A ring of 21 squares around 1/4 of a flux quantum

A B · · · ·
C D E F G H
I ○ ○ J K L
M N ○ O P Q
R S T U · ·

A flux f = 1/4 threads the hole ○, and the lettered unit squares are field-free, with Neumann walls. Bound the lowest eigenvalue λ₁ of the continuum magnetic Laplacian.

Bounds, including those on the difference between two levels, are rounded outwards (lower ones down, upper ones up). Gaps and that difference come from the printed bounds.

For an upper bound, let ψ have constant modulus, and let its phase change only across the strips from the hole to the outside: E, I and T of length 1; BD, MN and NS of length 2; JKL and OPQ of length 3. They cross at right angles in N, and add like resistors, to Σ1/length = 31/6, so λ₁ ≤ (π/2)²/(21×31/6) ≤ 0.0228.

From below, split ψ into its means on the squares and a remainder, which costs at least π². That gives 1/λ₁ ≤ 1/a + 1/π², where a is the lowest level of the squares' graph Laplacian, with the phase π/2 on ST. Less 0.0115, that matrix has these Gaussian pivots:

square | neighbours | diagonal | pivot
A | B C | 1.9885 | 1.988
B | A D | 1.9885 | 1.486
C | A D I | 2.9885 | 2.315
D | B C E | 2.9885 | 1.542
E | D F | 1.9885 | 1.340
F | E G J | 2.9885 | 2.242
G | F H K | 2.9885 | 2.542
H | G L | 1.9885 | 1.595
I | C M | 1.9885 | 1.192
J | F K O | 2.9885 | 2.426
K | G J L P | 3.9885 | 2.875
L | H K Q | 2.9885 | 1.762
M | I N R | 2.9885 | 2.134
N | M S | 1.9885 | 1.520
O | J P U | 2.9885 | 2.439
P | K O Q | 2.9885 | 1.880
Q | L P | 1.9885 | 0.452
R | M S | 1.9885 | 1.358
S | N R T | 2.9885 | 1.049
T | S U | 1.9885 | 1.036
U | O T | 1.9885 | 0.00025

All 21 are positive, so a > 0.0115 and λ₁ ≥ 0.0114. On Crouzeix–Raviart triangles of diameter h:

h | edges | Liu's bound | linear Ritz | gap/Ritz | time
1 | 141 | 0.0126 | 0.0159 | 21% | 20 ms
1/2 | 534 | 0.0134 | 0.0148 | 9.5% | 40 ms
1/4 | 2076 | 0.01379 | 0.01431 | 3.6% | 60 ms
1/8 | 8184 | 0.01393 | 0.01415 | 1.6% | 0.4 s

Given Liu's bound on a higher level, Lehmann–Goerisch with quartic elements encloses two.

f | graph bound | given | λ₁ | λ₂ | strips' bound
1/10 | 0.00186 | λ₃ ≥ 0.275 | 0.002285 to 0.002286 | 0.1524 to 0.1525 | 2π²/5425 ≤ 0.00364
1/5 | 0.00741 | λ₃ ≥ 0.292 | 0.009055 to 0.009057 | 0.1316 to 0.1317 | 8π²/5425 ≤ 0.0146
1/4 | 0.0114 | λ₃ ≥ 0.301 | 0.01403 to 0.01404 | 0.1195 to 0.1196 | π²/434 ≤ 0.0228
3/10 | 0.0162 | λ₃ ≥ 0.31 | 0.01998 to 0.01999 | 0.1072 to 0.1073 | 18π²/5425 ≤ 0.0328
2/5 | 0.0277 | λ₃ ≥ 0.322 | 0.03401 to 0.03402 | 0.08416 to 0.08418 | 32π²/5425 ≤ 0.0583
9/20 | 0.0332 | λ₃ ≥ 0.326 | 0.04079 to 0.04080 | 0.07502 to 0.07503 | 81π²/10850 ≤ 0.0737
1/2 | 0.0359 | λ₃ ≥ 0.327 | 0.04411 to 0.04412 | 0.07090 to 0.07092 | 2π²/217 ≤ 0.0910

At f = 1/2 they avoid crossing by 0.0267 to 0.0269, and the lower quartic state has these probabilities, in percent and uncertified:

2.3 2.8   ·   ·   ·   ·
1.6 2.9 5.1 7.3 8.7 9.5
0.3   ○   ○ 7.7 8.7 9.4
0.1 0.4   ○ 6.8 8.3 9.2
0.4 0.9 2.7 4.9   ·   ·